The Neumann gap of a polyomino of 22 squares

· · · A · · · ·
· · · B · · · ·
· · · C · D · ·
E F G H I J K L
· · · M · N · O
· · P Q · R · ·
S T U · · · · ·
· V · · · · · ·

With ∂ψ/∂n = 0 on the boundary of these 22 unit squares, the continuum −∇² has λ₁ = 0. Bound λ₂. Refine the bounds with high-order elements.

Bounds are rounded outwards (lower ones down, upper ones up). Widths come from the printed bounds.

Let m be the mean of ψ on a square. Over adjacent pairs, Σ(m − m′)² ≤ ∫|∇ψ|², and the variance within the squares is at most ∫|∇ψ|²/π². Adding the variances between and within them gives 1/λ₂ ≤ 1/a + 1/π², where a is the gap of the squares' graph Laplacian.

The graph is a tree. Join every pair of squares by its path. By Cauchy–Schwarz, 22/a is at most the largest total length of the paths through one link.

link | smaller side | sizes | each side's summed distances to it | total length
HM | MPQSTUV | 7, 15 | 20, 37 | 7×15 + 15×20 + 7×37 = 664
HI | DIJKLNOR | 8, 14 | 17, 39 | 8×14 + 14×17 + 8×39 = 662
MQ | PQSTUV | 6, 16 | 14, 52 | 6×16 + 16×14 + 6×52 = 632
IJ | DJKLNOR | 7, 15 | 10, 53 | 7×15 + 15×10 + 7×53 = 626
PQ | PSTUV | 5, 17 | 9, 68 | 5×17 + 17×9 + 5×68 = 578
PU | STUV | 4, 18 | 5, 85 | 4×18 + 18×5 + 4×85 = 502
TU | STV | 3, 19 | 2, 103 | 3×19 + 19×2 + 3×103 = 404
JK | KLO | 3, 19 | 3, 72 | 3×19 + 19×3 + 3×72 = 330
CH | ABC | 3, 19 | 3, 58 | 3×19 + 19×3 + 3×58 = 288
GH | EFG | 3, 19 | 3, 58 | 3×19 + 19×3 + 3×58 = 288
KL | LO | 2, 20 | 1, 91 | 2×20 + 20×1 + 2×91 = 242
BC | AB | 2, 20 | 1, 77 | 2×20 + 20×1 + 2×77 = 214
FG | EF | 2, 20 | 1, 77 | 2×20 + 20×1 + 2×77 = 214
JN | NR | 2, 20 | 1, 75 | 2×20 + 20×1 + 2×75 = 210
ST | S | 1, 21 | 0, 123 | 21 + 123 = 144
TV | V | 1, 21 | 0, 123 | 21 + 123 = 144
LO | O | 1, 21 | 0, 111 | 21 + 111 = 132
AB | A | 1, 21 | 0, 97 | 21 + 97 = 118
EF | E | 1, 21 | 0, 97 | 21 + 97 = 118
NR | R | 1, 21 | 0, 95 | 21 + 95 = 116
DJ | D | 1, 21 | 0, 77 | 21 + 77 = 98

So a ≥ 11/332 and λ₂ ≥ 0.0330. The Laplacian has the diagonal (1, 2, 2, 1, 1, 2, 2, 4, 2, 4, 2, 2, 2, 2, 1, 2, 2, 1, 1, 3, 2, 1). With 0.0493 taken off it, the pivots are 0.951, 0.899, 0.838, 0.951, 0.951, 0.899, 0.838, 1.56, 1.31, 2.14, 1.48, 1.28, 0.835, 1.12, 0.071, 1.95, −0.792, 1.19, 0.951, 1.90, 0.654, 0.00017. Only Q's is negative, so a > 0.0493 and λ₂ ≥ 0.0490. From above, try a bilinear ψ with these corner values:

  ·   ·   ·  −3  −3   ·   ·   ·   ·
  ·   ·   ·  −3  −3   ·   ·   ·   ·
  ·   ·   ·  −3  −3 −13 −12   ·   ·
  1   0   1  −1  −3 −10 −14 −17 −18
  0   0   0   2  −1 −11 −14 −18 −19
  ·   ·  16  11   9 −14 −14 −19 −19
 24  23  19  16  12 −15 −15   ·   ·
 24  23  21  19   ·   ·   ·   ·   ·
  ·  23  23   ·   ·   ·   ·   ·   ·

Summed from A to V, ∫|∇ψ|² = (0 + 0 + 16 + 40 + 4 + 4 + 22 + 76 + 444 + 76 + 76 + 12 + 580 + 36 + 4 + 196 + 154 + 6 + 6 + 64 + 76 + 16)/6 = 318, ∫ψ² = (324 + 324 + 232 + 5416 + 4 + 4 + 16 + 58 + 1626 + 5440 + 8968 + 11670 + 1282 + 6336 + 12658 + 8746 + 5260 + 7572 + 19884 + 16672 + 12694 + 18232)/36 = 23903/6 and ∫ψ = −1/4. Without its mean, ψ gives λ₂ ≤ 0.0799. On triangles of diameter h, Crouzeix–Raviart elements with Liu's correction, and conforming linear ones, give these lower and upper bounds:

h | edges | lower | upper | width/upper | time
1 | 155 | 0.0574 | 0.0799 | 28% | 10 ms
1/2 | 574 | 0.0625 | 0.0715 | 13% | 30 ms
1/4 | 2204 | 0.0649 | 0.0685 | 5.3% | 60 ms
1/8 | 8632 | 0.0659 | 0.0674 | 2.2% | 0.4 s (also bounding λ₃ to λ₆)

The finest mesh also proves λ₃ ≥ ρ = 0.122. For a normalized trial state u of energy Λ < ρ and a field σ with div σ = −Λu and σ·n = 0 on the walls, let η² = ∫|σ − ∇u|². Lehmann–Goerisch gives 1/λ₂ ≤ 1/Λ + ρη²/(Λ²(ρ − Λ)).

degree | triangles | η² | lower | upper Λ | width/upper | time
2 | 88 | 0.0029 | 0.0626 | 0.0687 | 8.9% | 20 ms
3 | 424, graded | 3.5×10⁻⁵ | 0.066581 | 0.066659 | 0.12% | 80 ms
4 | 760, graded | 1.013×10⁻⁶ | 0.0666310 | 0.066633327 | 0.0035% | 0.1 s